Choosing moments to bound the energy of pyridazine in the Pariser–Parr–Pople model

The molecule is C₄H₄N₂, with the SMILES c1ccnnc1. Its six heavy atoms, numbered in that order, have one π orbital each, and the six bonds are 1–2–3–4–5–6 and 1–6. The Hamiltonian is H = −t Σ hᵢⱼ + Σ εᵢnᵢ + U Σ nᵢ↑nᵢ↓ + Σ Vᵢⱼ(nᵢ − 1)(nⱼ − 1), where hᵢⱼ = Σσ (c†ᵢσ cⱼσ + h.c.) hops along a bond. Here t = 2.4 eV and U = 11.13 eV. The site energy εᵢ is −2 eV on nitrogens 4 and 5, and 0 elsewhere. The geometry is idealized as flat, with bonds of 1.4 Å and regular rings. The last sum has each pair of atoms once. At r Å apart, Vᵢⱼ is the Mataga–Nishimoto form U/(1 + Ur/14.4) rounded to 0.01 eV, which at the shortest distances gives 5.35 eV at 1.40 Å, 3.87 eV at 2.425 Å and 3.52 eV at 2.80 Å.

E₀ is the lowest energy of this finite lattice model with six π electrons. Which of eight families of constraints raise a lower bound on it most cheaply?

Bounds are rounded outwards (lower ones down, upper ones up, after a tiny safety margin that can shift even round values). Unless stated otherwise, gaps and percentages come from the printed numbers.

The Hückel levels are −5.802, −3.145, −2.861, 1.289, 2.147 and 4.372 eV, so six free electrons close a shell below a gap of 4.150 eV, at a total of −23.62 eV. With the interaction, the best determinant found, which breaks spin symmetry with |n↑ − n↓| up to 0.27, gives E₀ ≤ −14.465 eV, and a Lanczos vector of spin 0 over 400 determinants gives E₀ ≤ −15.942 eV. Their difference, 1.477 eV, serves as the correlation energy.

A ground state makes the matrix ⟨A†B⟩ positive semidefinite for A, B in any list of operators, and has ⟨A†(Σnᵢ − 6)⟩ = 0, so the least ⟨H⟩ under these conditions is a lower bound. The first list has 1, cᵢσ, nᵢ, nᵢ↑nᵢ↓, cᵢ↑cᵢ↓, the spins Sᵢ and their adjoints. Averaging over spin rotations and the symmetry (1↔2, 3↔6, 4↔5) leaves 66 unknown moments, and the bound is −23.201 eV. No state has the optimal moments found. They make atom 1 empty, single and double with probabilities p₀ = 0.000, p₁ = 1.000 and p₂ = 0.000, for which Cauchy–Schwarz limits √(⟨h₁₂⟩² + ⟨h₁₆⟩²) to √(8p₁)(√p₀ + √p₂) = 0.00, yet they have √(1.333² + 1.333²) = 1.89.

At atom 1 the equations of motion are
  [c₁↑, H] = −2.4c₂↑ − 2.4c₆↑ + 11.13n₁↓c₁↑ + φc₁↑,
  [n₁↓c₁↑, H] = 11.13n₁↓c₁↑ + φn₁↓c₁↑ − 2.4(n₁↓c₂↑ − S⁻₁c₂↓ + c†₂↓c₁↑c₁↓) − 2.4(n₁↓c₆↑ − S⁻₁c₆↓ + c†₆↓c₁↑c₁↓),
where φ = 5.35(n₂ − 1) + 5.35(n₆ − 1) + 3.87(n₃ − 1) + 3.87(n₅ − 1) + … is the potential of the other atoms.
They suggest some of these eight candidates, each taken together with adjoints, spin-rotated images and i ↔ j:
- Hubbard operators: nᵢ↓cᵢ↑ on the 6 atoms
- bond hops: c†ᵢσ cⱼσ′ on the 6 bonds
- spin-dressed electrons: Sᶻᵢcⱼ↑ + S⁻ᵢcⱼ↓ on the 6 bonds
- pair-dressed holes: c†ⱼ↓cᵢ↑cᵢ↓ on the 6 bonds
- exchange operators: Sᵢ·Sⱼ on the 6 bonds
- spin twists: Sᵢ×Sⱼ on the 6 bonds
- distant spin dressings: Sᶻᵢcₖ↑ + S⁻ᵢcₖ↓ on the 6 pairs i, k two bonds apart
- three-site operators: the spin-½ parts of c†cc, one factor per atom, on the 6 connected triples

Each round tries every candidate left. The table gives the share of the remaining gap that it closes, and in brackets the moments that it adds. Of those that close at least 2% and a third of the round's largest share, the best per added moment is kept. A row ends when its family is kept. We stop after six rounds. Figures for sets whose bounds aren't printed use unrounded values.

candidate | round 1 | round 2 | round 3 | round 4 | round 5 | round 6
Hubbard operators | 75% (24)
bond hops | 87% (75) | 56% (69)
spin-dressed electrons | 0% (63) | 13% (77) | 31% (68)
pair-dressed holes | 40% (56) | 2% (74) | 20% (68) | 23% (107)
exchange operators | 0% (33) | 0% (33) | 1% (49) | 1% (43) | 1% (43) | 1% (37)
spin twists | 0% (9) | 0% (9) | 1% (25) | 1% (19) | 3% (19) | 0% (19)
distant spin dressings | 0% (63) | 4% (72) | 12% (60) | 10% (102) | 22% (129)
three-site operators | 0% (255) | 6% (318) | 40% (267) | 42% (407) | 50% (472) | 44% (540)

round | added | moments | largest block | seconds for the kept set | E₀ ≥ | gap/correlation energy
1 | Hubbard operators | 90 | 6 | 0.07 | −17.755 | 123%
2 | bond hops | 159 | 12 | 0.1 | −16.732 | 53%
3 | spin-dressed electrons | 227 | 12 | 0.2 | −16.486 | 37%
4 | pair-dressed holes | 334 | 18 | 0.3 | −16.363 | 29%
5 | distant spin dressings | 463 | 24 | 0.6 | −16.271 | 22%
6 | three-site operators | 1003 | 42 | 4.1 | −16.127 | 13%

The three-site operators work together with the bond hops: they raise the bound by 0.114 eV in round 2, but by 0.312 eV in round 3. Once the Hubbard operators are in, the gain from bond hops falls from 6.343 eV to 1.023 eV. Leaving one family out of the final set multiplies its gap by 2.1 (Hubbard operators), 6.2 (bond hops), 1.63 (spin-dressed electrons), 1.41 (pair-dressed holes), 1.13 (distant spin dressings) and 1.78 (three-site operators).

Here are some uncertified moments of the optima found, beside the symmetry-averaged trial state's. Some spin correlations are left out.

moment | round 1 | round 2 | round 6 | trial state
⟨n₁⟩ | 0.976 | 0.978 | 0.975 | 0.975
⟨n₃⟩ | 0.929 | 0.939 | 0.934 | 0.933
⟨n₄⟩ | 1.095 | 1.084 | 1.091 | 1.092
⟨n₁↑n₁↓⟩ | 0.146 | 0.132 | 0.147 | 0.153
⟨n₃↑n₃↓⟩ | 0.128 | 0.117 | 0.129 | 0.135
⟨n₄↑n₄↓⟩ | 0.211 | 0.190 | 0.209 | 0.216
⟨h₁₂⟩ | 1.256 | 1.224 | 1.231 | 1.243
⟨h₁₆⟩ | 1.236 | 1.201 | 1.192 | 1.197
⟨h₃₄⟩ | 1.260 | 1.235 | 1.235 | 1.251
⟨h₄₅⟩ | 1.222 | 1.182 | 1.175 | 1.180
⟨S₁·S₂⟩ | – | – | −0.276 | −0.271
⟨S₁·S₆⟩ | – | – | −0.259 | −0.250
⟨S₃·S₄⟩ | – | – | −0.274 | −0.268
⟨S₄·S₅⟩ | – | – | −0.252 | −0.241

With the multipliers checked in interval arithmetic, the families kept give −16.127 ≤ E₀ ≤ −15.942 eV.